Ising model on the hcp lattice, with J₁, J₁′, J₂, J₃ and J₄′

The infinite hcp lattice consists of the integer points (x, y, z) with x − y ≡ 0 mod 3 for even z and x − y ≡ 1 mod 3 for odd z, with metric R² = x² + xy + y² + 2z². Each site has a spin σ = ±1, and H = Σ J σᵢσⱼ, counting each pair once, with couplings labelled by symmetry class.

class | R² | example | pairs per site
1 | 3 | (0,0,0) to (1,1,0), Δz = 0 | 3
1′ | 3 | (0,0,0) to (1,0,1), Δz = ±1 | 3
2 | 6 | (0,0,0) to (0,2,1) | 3
3 | 8 | (0,0,0) to (0,0,2) | 1
4′ | 9 | (0,0,0) to (3,0,0), Δz = 0 | 3

Bound the ground-state energy per site, E₀, for (J₁, J₁′, J₂, J₃, J₄′) = (4, 1, 2, 2, −2), (3, −1, 3, −1, −3), (6, 6, 1, −2, −1) and (5, 3, 1, 1, −1).

With spatial averages C = ⟨σᵢσⱼ⟩, the energy per site is E = 3J₁C₁ + 3J₁′C₁′ + 3J₂C₂ + J₃C₃ + 3J₄′C₄′. An inequality that holds in every state of a small cluster can be averaged over all the cluster's symmetry images. That makes it a linear constraint on these moments in any configuration, periodic or not. Below, a, b, c, … are the values on a cluster's sites, in order, and brackets give the classes of their pairs. Each step adds a constraint that the last optimum violates, and minimizes E again. The steps were picked from a wider search, with the final certificate known.

For (4, 1, 2, 2, −2), E = 12C₁ + 3C₁′ + 6C₂ + 2C₃ − 6C₄′. Term by term, E ≥ −29 at the moments (C₁, C₁′, C₂, C₃, C₄′) = (−1, −1, −1, −1, 1).
On the equilateral triangle a (0,0,0), b (1,1,0), c (−1,2,0) [all pairs in class 1], ⟨(a+b+c)²⟩ = 3 + 6C₁ ≥ 1, as the sum is odd, so L₁ = 1 + 3C₁ ≥ 0. It was −2 at the last optimum; now linear programming gives E ≥ −21 at (−1/3, −1, −1, −1, 1).
On the triangle a (0,0,0), b (0,2,1), c (0,0,2) [ab, bc in class 2; ac in 3], (a+b+c)² ≥ 1 gives L₂ = 1 + 2C₂ + C₃ ≥ 0. It was −2; now E ≥ −17 at (−1/3, −1, −1, 1, 1).
On (0,0,0), (1,1,0), (0,2,1) [ab in 1; bc in 1′; ac in 2], (a+b+c)² ≥ 1 gives L₃ = 1 + C₁ + C₁′ + C₂ ≥ 0. It was −4/3; now E ≥ −14 at (−1/3, −2/3, 0, −1, 1).
On (0,0,0), (1,0,1), (0,0,2) [ab, bc in 1′; ac in 3], (a+b+c)² ≥ 1 gives L₄ = 1 + 2C₁′ + C₃ ≥ 0. It was −4/3; now E ≥ −41/3 at (−1/3, −1/3, −1/3, −1/3, 1).
On a (0,0,0), b (1,0,1), c (−1,1,1), d (0,2,1), e (0,0,2) [bc, bd, cd in 1; ab, ac, be, ce in 1′; ad, de in 2; ae in 3], ⟨(a+b+c+d+e)²⟩ = 5 + 6C₁ + 8C₁′ + 4C₂ + 2C₃ ≥ 1, so L₅ = 2 + 3C₁ + 4C₁′ + 2C₂ + C₃ ≥ 0. It was −4/3; now E ≥ −40/3 at (−1/3, 0, −2/3, 1/3, 1).
On (0,0,0), (3,0,0), (1,0,1) [ac in 1′; bc in 2; ab in 4′], (b+c−a)² ≥ 1 gives L₆ = 1 − C₁′ + C₂ − C₄′ ≥ 0. It was −2/3; now E ≥ −12 at (−1/3, 0, 0, −1, 1).
The certificate is E + 12 = (11/4)L₁ + (3/4)L₂ + (5/4)L₅ + 2L₆ + 4(1 − C₄′), in which no term is negative. From above, a search of periodic cells suggests σ = −1 only where 4x + 3z ≡ 0, 1, 3, 5, 8, 10 mod 12 (12-site cell). Per cell 24 of 36, 18 of 36, 18 of 36, 12 of 12 and 0 of 36 pairs are antiparallel, which matches the optimum, so E₀ = −12.
Relative to the ordering energy (a uniformly random configuration’s energy minus this one’s), 12, the gap went 142%, 75%, 42%, 17%, 14%, 11%, 0, and dropping one constraint reopens it to 42% (L₁), 14% (L₅) or 11% (L₆). Dropping just L₂ costs nothing. For general couplings the multipliers are (4J₁ − 3J₁′ − 3J₂ + 2J₃)/4 on L₁, (6J₃ − 3J₁′ − 3J₂)/4 on L₂, (3J₁′ + 3J₂ − 2J₃)/4 on L₅, 3J₂ − 2J₃ on L₆ and 2J₃ − 3J₂ − 3J₄′ on (1 − C₄′). Varying J₂ alone, the proof holds for 4/3 ≤ J₂ ≤ 3. Above 3 the structure is beaten by σ = −1 only where 2x − z ≡ 0, 2, 5 mod 6 (6-site cell), with moments (−1/3, −1/9, −1/9, −1/3, 1).

For (3, −1, 3, −1, −3), E = 9C₁ − 3C₁′ + 9C₂ − C₃ − 9C₄′. With L₁ to L₆, E ≥ −15 at (−1/3, −1/3, −1/3, 1, 1).
On a (0,0,0), b (1,1,0), c (−1,2,0), d (1,0,1), e (0,2,1) [ab, ac, bc, de in 1; ad, bd, be, ce in 1′; ae, cd in 2], ⟨(a+b+c+d+e)²⟩ = 5 + 8C₁ + 8C₁′ + 4C₂ ≥ 1, so L₇ = 1 + 2C₁ + 2C₁′ + C₂ ≥ 0. It was −2/3; now E ≥ −41/3 at (−1/3, −1/9, −1/9, 1, 1).
The certificate is E + 41/3 = (5/3)L₁ + 7L₆ + 2L₇ + (1 − C₃) + 2(1 − C₄′). Take σ = −1 only where 2x + 3z ≡ 0, 3, 5 mod 6 (6-site cell). Per cell 12 of 18, 10 of 18, 10 of 18, 0 of 6 and 0 of 18 pairs are antiparallel, which matches the optimum, so E₀ = −41/3.
Relative to the ordering energy, 41/3, the gap went 9.8%, 0, and dropping one constraint reopens it to 24% (L₁), 83% (L₆) or 9.8% (L₇). The simpler choice of σ = −1 only where x + y + z ≡ 0 mod 2 (4-site cell) has moments (−1/3, 1/3, −1, 1, −1/3), so the certificate's nonzero term is 1 − C₄′ = 4/3, and it lies 2·(4/3) = 8/3 above the lower bound.

For (6, 6, 1, −2, −1), E = 18C₁ + 18C₁′ + 3C₂ − 2C₃ − 3C₄′. With L₁ to L₇, E ≥ −20 at (−1/3, −2/3, 1, 1, 1).
On (0,0,0), (1,1,0), (1,0,1) [ab in 1; ac, bc in 1′], (a+b+c)² ≥ 1 gives L₈ = 1 + C₁ + 2C₁′ ≥ 0. It was −2/3; now E ≥ −16 at (−1/3, −1/3, 1/3, 1, 1).
On the sites of L₆, (a−b+c)² ≥ 1 gives L₉ = 1 + C₁′ − C₂ − C₄′ ≥ 0. It was −2/3; now E ≥ −14 at (−1/3, −1/3, 1/3, 1, 1/3).
The certificate is E + 14 = (3/2)L₁ + 6L₇ + (3/2)L₈ + 3L₉ + 2(1 − C₃). Take σ = −1 only where y + 2z ≡ 0, 1 mod 4 (8-site cell). Per cell 16 of 24, 16 of 24, 8 of 24, 0 of 8 and 8 of 24 pairs are antiparallel, which matches the optimum, so E₀ = −14.
Relative to the ordering energy, 14, the gap went 43%, 14%, 0, and dropping one constraint reopens it to 21% (L₁), 29% (L₇), 7.1% (L₈) or 14% (L₉). For general couplings the multipliers are (2J₁ − J₁′ − 2J₂ + J₄′)/2 on L₁, 3J₂ − 3J₄′ on L₇, (3J₁′ − 6J₂ + 9J₄′)/2 on L₈, −3J₄′ on L₉ and −J₃ on (1 − C₃). Varying J₁′ alone, the proof holds for 5 ≤ J₁′ ≤ 9. Below 5 the structure is beaten by σ = −1 only where 2x + 3z ≡ 0, 3, 5 mod 6 (6-site cell), with moments (−1/3, −1/9, −1/9, 1, 1). Above 9 it is beaten by σ = −1 only where z ≡ 1 mod 2 (2-site cell), with moments (1, −1, −1, 1, 1).

For (5, 3, 1, 1, −1), E = 15C₁ + 9C₁′ + 3C₂ + C₃ − 3C₄′. With L₁ to L₉, E ≥ −29/3 at (−1/3, −1/9, −1/9, −1/3, 1).
The certificate is E + 29/3 = (8/3)L₁ + L₅ + 2L₇ + L₉ + 2(1 − C₄′). Take σ = −1 only where 2x − z ≡ 0, 2, 5 mod 6 (6-site cell). Per cell 12 of 18, 10 of 18, 10 of 18, 4 of 6 and 0 of 18 pairs are antiparallel, which matches the optimum, so E₀ = −29/3.
Relative to the ordering energy, 29/3, dropping one constraint reopens the gap to 55% (L₁), 4.6% (L₅), 14% (L₇) or 6.9% (L₉). As C₃ = −1/3 + (1/3)L₁ + L₅ − 2L₇, any configuration within ε of E₀ has −1/3 − ε ≤ C₃ ≤ −1/3 + ε.

The searches whose results were kept took 0.8 s.